A Delsarte–Yudin test of 3 mutually unbiased bases in dimension 3 as a ground state of 1/r³ on ℂP²

N = 9 pure states of a system with 3 levels act as classical particles. Unit vectors x and y have the distance r = √(1 − |⟨x,y⟩|²). The energy E sums 1/r³ over all 36 pairs, and E₀ is its minimum. The candidate is 3 of the 4 mutually unbiased bases that are known to exist here.

Bounds are rounded outwards (lower ones down, upper ones up). Unlike other decimals, differences from a bound (also as percentages) use its printed value.

A vector is orthogonal to the 2 others of its basis, and has squared overlap 1/3 with the 6 in other bases.

With t = |⟨x,y⟩|², a pair has f(t) = 1/(1 − t)^(3/2). The zonal polynomials of ℂP² are P₁ = (3t − 1)/2, P₂ = (10t² − 8t + 1)/3, P₃ = (35t³ − 45t² + 15t − 1)/4, … Decimals are calculated from unrounded values, and then rounded.
t | partners n | f | P₁ | P₂ | P₃
0 | 2 | 1 | −1/2 | 1/3 | −1/4
1/3 | 6 | 1.83712 | 0 | −5/27 | 2/27
So E/N = ½ Σ n f = 6.5114. The candidate's structure factors S_k = 1 + Σ n P_k are S₁ = 0, S₂ = 5/9, S₃ = 17/18, so it's a 1-design. Any configuration's S_k are sums of squares, and for h = Σ c_k P_k,
2E/N = 9c₀ − h(1) + Σ n (f − h) + Σ_(k≥1) c_k S_k.
A bound needs h ≤ f and c₁, c₂, … ≥ 0.

Interpolating f at its own 0, 1/3, 1/3 gives Newton coefficients 1, 2.51135, 4.86649, and h = 2.10748 + 3.18825 P₁ + 1.45995 P₂. It proves E₀/N ≥ 6.105, and misses the candidate by (c₂S₂)/2 ≈ 0.406.

With S₁ = 0 the 8 partners have the mean t = 1/4, so Jensen's inequality suggests a tangent there. At t = 1/4, f = 1.5396 and f′ = 3.0792, so the tangent is h = 1.7962 + 2.0528 P₁. The slack f − h = (t − 1/4)² f⁽²⁾(ξ)/2 is nonnegative, like every derivative of f. Hence E₀/N ≥ (9c₀ − h(1))/2 ≈ (9 × 1.7962 − 3.849)/2, and
6.158 ≤ E₀/N ≤ 6.512.

These bounds differ by 0.354, which is 5.4% of the upper bound. Of the slack, 65.2% comes from t = 0 and 34.8% from t = 1/3. The candidate is not a ground state: numerical descent reaches a verified E/N ≤ 6.159, which is below the candidate's E/N by 0.352, or 99% of the gap. So 6.158 ≤ E₀/N ≤ 6.159.